Bounds on the charge gap of heptafulvene in the extended Hubbard model

The molecule is C₈H₈, with the SMILES C=C1C=CC=CC=C1. Its eight carbons, numbered in that order, have one π orbital each, and the eight bonds are 1–2–…–8 and 2–8. The Hamiltonian is H = −t Σ hᵢⱼ + U Σ nᵢ↑nᵢ↓ + V Σ (nᵢ − 1)(nⱼ − 1), where hᵢⱼ = Σσ (c†ᵢσ cⱼσ + h.c.) hops along a bond. Here t = 1, U = 3 and V = 1 on the bonds, so energies are in units of t.

E(N) is the lowest energy of this finite lattice model with N π electrons and any spin. We bound Δ = E(9) + E(7) − 2E(8), the model's ionization energy less its electron affinity.

Bounds are rounded outwards (lower ones down, upper ones up). Differences and percentages come from the printed numbers.

The Hückel levels are −2.091, −1.443, −1.247, −0.216, 0.445, 0.776, 1.802 and 1.974, so eight free electrons close a shell below a gap of 0.661. Atom by atom, the frontier orbitals are (0.70, 0.15, −0.33, −0.22, 0.29, 0.29, −0.22, −0.33) at −0.216 and (0, 0, 0.52, −0.23, −0.42, 0.42, 0.23, −0.52) at 0.445. The interaction alone is least for occupations such as 11111110, 11111111 and 21111111, with 7, 8 and 9 electrons.

energy | N = 7 | N = 8 | N = 9 | second difference
free electrons | −9.778 | −9.994 | −9.549 | 0.661
least interaction energy | 0 | 0 | 3 | 3
best determinant found (upper bounds) | −6.938 | −5.696 | −3.653 | 0.801
Lanczos vector (upper bounds) | −7.464 | −6.450 | −4.192 | 1.244

The Lanczos vectors have spins 1/2, 0 and 1/2. To prove Δ > 0, lower bounds on E(7) and E(9) must add up to more than 2×(−6.450) = −12.900. For each N we minimize ⟨H⟩ over moments for which ⟨A†B⟩ is a positive semidefinite matrix and ⟨A†(Σnᵢ − N)⟩ = 0, averaging over the symmetry (3↔8, 4↔7, 5↔6), and verify the dual solution in interval arithmetic. For N = 7 and 9 every multiplet has a member with total Sᶻ = ½, so that is fixed too. Rung 0 draws A and B from 1, cᵢσ, nᵢ, nᵢ↑nᵢ↓, cᵢ↑cᵢ↓ and the spins Sᵢ, and each later rung adds a family, all together with adjoints, spin-rotated images and i ↔ j.

rung | added | most moments | seconds | E(7) ≥ | E(8) ≥ | E(9) ≥ | Δ ≥ | Δ ≤
0 | – | 214 | 0.5 | −10.415 | −9.893 | −7.132 | −4.647 | 8.130
1 | nᵢ↓cᵢ↑ on the 8 atoms | 304 | 0.6 | −9.058 | −8.029 | −5.880 | −2.038 | 4.402
2 | c†c and cc on all 28 pairs (the D, Q and G conditions) | 1804 | 47 | −7.631 | −6.621 | −4.402 | 0.867 | 1.586
3 | Sᶻᵢcⱼ↑ + S⁻ᵢcⱼ↓ on the 8 bonds | 2008 | 52 | −7.631 | −6.614 | −4.399 | 0.870 | 1.572
4 | nᵢcⱼ↑ on the 8 bonds | 2391 | 69 | −7.621 | −6.587 | −4.377 | 0.902 | 1.518
5 | c†ⱼ↓cᵢ↑cᵢ↓ on the 8 bonds | 2917 | 83 | −7.591 | −6.570 | −4.345 | 0.964 | 1.484
6 | Sᶻᵢcₖ↑ + S⁻ᵢcₖ↓ on the 9 pairs i, k two bonds apart | 3724 | 139 | −7.571 | −6.549 | −4.324 | 1.005 | 1.442

Rung 2 is the first to prove Δ > 0. By the last, eight electrons are favoured over both 7 and 9 for every chemical potential between −6.450 + 7.571 = 1.121 and −4.324 + 6.450 = 2.126. From rung 2 on, the interaction provably widens the free gap of 0.661. Rung 2 shows that the determinants' 0.801 is too low. The last brackets on the three energies are 0.107, 0.099 and 0.132 wide, which makes that on Δ 0.437 wide, or 35% of the trial states' |Δ|.

Rung 5 gives these bounds when it is told less about the sector.

rung 5 with | E(7) ≥ | E(8) ≥ | E(9) ≥ | Δ ≥ | Δ ≤
no condition on Sᶻ | −7.635 | −6.570 | −4.395 | 0.870 | 1.484
only ⟨Σnᵢ⟩ = N | −7.638 | −6.572 | −4.401 | 0.861 | 1.488

These are some of the last rung's uncertified moments, with the symmetry-averaged trial states' in brackets.

moment | N = 7 | N = 8 | N = 9
⟨n₁⟩ | 0.867 (0.871) | 1.051 (1.051) | 1.217 (1.225)
⟨n₂⟩ | 0.927 (0.928) | 1.025 (1.021) | 1.003 (0.981)
⟨n₃⟩ | 0.847 (0.848) | 0.971 (0.971) | 1.185 (1.196)
⟨n₄⟩ | 0.889 (0.887) | 1.005 (1.005) | 1.064 (1.052)
⟨n₅⟩ | 0.867 (0.865) | 0.986 (0.988) | 1.141 (1.150)
Σ⟨nᵢ↑nᵢ↓⟩ | 0.961 (1.010) | 1.284 (1.328) | 1.945 (2.022)

For other values of V rung 4 gives:

V | E(7) | E(8) | E(9) | Δ ≥ | trial Δ | Δ ≤
0 | [−6.640, −6.491] | [−5.559, −5.405] | [−3.417, −3.231] | 0.753 | 1.088 | 1.396
0.375 | [−6.943, −6.803] | [−5.890, −5.752] | [−3.709, −3.536] | 0.852 | 1.165 | 1.441
0.75 | [−7.326, −7.175] | [−6.288, −6.149] | [−4.083, −3.902] | 0.889 | 1.221 | 1.499
1.5 | [−8.328, −8.188] | [−7.310, −7.179] | [−5.111, −4.950] | 0.919 | 1.220 | 1.482
3 | [−13.519, −13.236] | [−12.554, −11.505] | [−10.511, −10.235] | −1.020 | −0.461 | 1.637